Ground-space overlaps and the gap of a 5-state chain with a matrix-product ground state

On an infinite chain with the states |0⟩, |1⟩, |2⟩, |3⟩, |4⟩, Ω has amplitudes ⋯A(s₁)A(s₂)⋯, where
A(0) = [[1,0,0], [0,1,0], [0,0,2]]
A(1) = [[0,2,0], [0,0,−1], [1,0,0]]
A(2) = [[0,0,1], [1,0,0], [0,1,0]]
A(3) = [[0,2,0], [0,0,2], [1,0,0]]
A(4) = [[0,1,0], [0,0,−2], [−2,0,0]]
In H = Σhᵢ, each h projects 2 adjacent sites on the kernel of their density matrix in Ω. Bound the bulk gap Δ.

All bounds are rounded outwards (lower ones down, upper ones up). Percentages come from the printed bounds.

The entries of A(s₁)A(s₂) give the 2-site states that occur in Ω:
(1,1): |00⟩ + 2|12⟩ + |21⟩ + |23⟩ − 2|24⟩ + 2|32⟩ + |42⟩
(1,2): 2|01⟩ + 2|03⟩ + |04⟩ + 2|10⟩ + |22⟩ + 2|30⟩ + |40⟩
(1,3): |02⟩ − 2|11⟩ + 4|13⟩ − 4|14⟩ + 2|20⟩ − 2|31⟩ + 4|33⟩ − 4|34⟩ − |41⟩ + 2|43⟩ − 2|44⟩
(2,1): |02⟩ − |11⟩ − |13⟩ + 2|14⟩ + |20⟩ + 2|31⟩ + 2|33⟩ − 4|34⟩ − 2|41⟩ − 2|43⟩ + 4|44⟩
(2,2): |00⟩ − |12⟩ + 2|21⟩ + 2|23⟩ + |24⟩ + 2|32⟩ − 2|42⟩
(2,3): −|01⟩ + 2|03⟩ − 2|04⟩ − 2|10⟩ + |22⟩ + 4|30⟩ − 4|40⟩
(3,1): 2|01⟩ + 2|03⟩ − 4|04⟩ + |10⟩ + |22⟩ + |30⟩ − 2|40⟩
(3,2): 2|02⟩ + 2|11⟩ + 2|13⟩ + |14⟩ + |20⟩ + 2|31⟩ + 2|33⟩ + |34⟩ − 4|41⟩ − 4|43⟩ − 2|44⟩
(3,3): 4|00⟩ + |12⟩ − |21⟩ + 2|23⟩ − 2|24⟩ + |32⟩ − 2|42⟩
They span 9 of 25 dimensions. Products of length 2 span all 3×3 matrices and 3 sites have exactly 9 zero-energy states. So on any longer stretch those differ only by their end indices, and Ω is the infinite chain's only one.

Lower bounds. Let εₘ be the least nonzero level of m consecutive terms with open ends. Terms more than 1 apart commute, so their products are ≥ 0, and ‖h‖ ≤ 1. Squaring the block and adding its translates, as Knabe did, then gives Δ ≥ (mεₘ − 1)/(m − 1), which no length below makes positive. A semidefinite program also finds a γ for which H² − γH splits into positive m-term pieces and positive distant products, so Δ ≥ γ.
m | largest matrix | εₘ ≥ | unknowns in the program | γ | seconds
2 | 47 | 0.1012 | 56 | fails (≈ −0.54) | 0.07
3 | 219 | 0.1201 | 2322 | 0.0229 | 6

The transfer map E(X) = ΣA(s)XA(s)ᵀ is [[1,9,1], [1,1,9], [6,1,4]] on X₁₁,X₂₂,X₃₃ and [[1,0,1], [1,2,5], [2,1,2]] on X₁₂,X₂₃,X₃₁ (likewise transposed). From (x − 11)(x² + 5x + 40)(x³ − 5x² + x + 4)² = 0 its top eigenvalue is λ = 11, with left eigenvector L = diag(61, 64, 91) and right R = diag(1, 1, 1). The next in modulus is 6.325e^(±0.63πi), so the correlation length is 1.81.

Inner products of n-site ground states are entries of Eⁿ, here block by block:
E²: [[16,19,86], [56,19,46], [31,59,31]]; [[3,1,3], [13,9,21], [7,4,11]]
E³: [[551,249,531], [351,569,411], [276,369,686]]; [[10,5,14], [64,39,100], [33,19,49]]
They fix δ = ‖G_XY G_YZ − G_XYZ‖, where G projects on the zero-energy states of adjacent stretches X, Y, Z. Following Fannes, Nachtergaele and Werner, cover the chain by blocks XY of m terms, s = |X| = |Z| sites apart. Each is at least εₘ(1 − G), and those projectors add up to an operator with gap at least 1 − 2δ. Averaging over the s placements gives Δ ≥ (s/m)εₘ(1 − 2δ):
2+1+2 sites: δ ≤ 0.763, no bound
2+2+2 sites: δ ≤ 0.454, Δ ≥ (2/3)·0.1201·0.092 ≥ 0.00736
Nachtergaele's martingale method instead sorts an excitation by the leftmost site Z at which it leaves the ground space. If YZ has n sites and m terms, X is infinite and δ√n < 1, then Δ ≥ εₘ(1 − δ√n)²/m:
∞+2+1 sites: δ ≤ 0.436, δ√3 ≤ 0.756, Δ ≥ 0.1012·0.244²/2 ≥ 0.00301
∞+3+1 sites: δ ≤ 0.221, δ√4 ≤ 0.442, Δ ≥ 0.1201·0.558²/3 ≥ 0.0124

One site has density matrix [[489,0,0,0,0], [0,399,0,207,68], [0,0,216,0,0], [0,207,0,591,−316], [0,68,0,−316,681]]/2376. A single mode Σₓe^(ikx)(Oₓ − ⟨O⟩)Ω is orthogonal to Ω, so Δ is at most its energy f/S, where f and S are the Fourier sums over all x of ⟨O₀†HOₓ⟩ and of the connected Cₓ = ⟨O₀†Oₓ⟩. Cₓ and S come from unrounded values. The 9 best distinct bounds from the |s⟩⟨t|, with k the best multiple of π/2 or π/3 for each O:
O | ⟨O⟩ | C₀, C₁, C₂ | f | k | S | Δ ≤
|0⟩⟨0| | 163/792 | 0.163, 0.0181, −0.00181 | 0.1634 − 0.01298 cos k | 0 | 0.1910 | 0.788
|0⟩⟨2| | 0 | 1/11, 46/3267, 0.0104 | 0.0907 − 0.00324 cos k | 0 | 655/4212 | 0.563
|0⟩⟨3| | 0 | 197/792, 0.0359, 0.0143 | 0.25853 + 0.022295 cos k | 0 | 0.37046 | 0.759
|0⟩⟨4| | 0 | 227/792, 0.0498, 0.0150 | 0.2634 + 0.04527 cos k | 0 | 0.4367 | 0.707
|3⟩⟨0| | 0 | 163/792, 0.0359, 0.0143 | 0.231 − 0.00660 cos k | 0 | 0.328 | 0.685
|3⟩⟨2| | 0 | 1/11, 70/3267, 0.0112 | 0.1045 + 0.003962 cos k | 0 | 0.1733 | 0.626
|4⟩⟨0| | 0 | 163/792, 0.0498, 0.0150 | 0.171 + 0.00931 cos k | 0 | 0.356 | 0.507
|4⟩⟨1| | 17/594 | 0.167, −0.0152, −0.0155 | 0.1673 − 0.01780 cos k | 2π/3 | 0.2306 | 0.765
|4⟩⟨2| | 0 | 1/11, 19/4356, 0.00220 | 0.0848 + 0.00385 cos k | 0 | 0.105 | 0.845
Optimizing a plane wave of one tensor that replaces the A's on 1, 2, 3 sites (36, 180, 900 parameters, 9 s) gives Δ ≤ 0.0918, 0.0819, 0.0803 at k = 5π/8.

So 0.0229 ≤ Δ ≤ 0.0803, a width of 71% of the upper bound. Overlapping blocks reach 9.2% of the upper bound, and the martingale method 15%.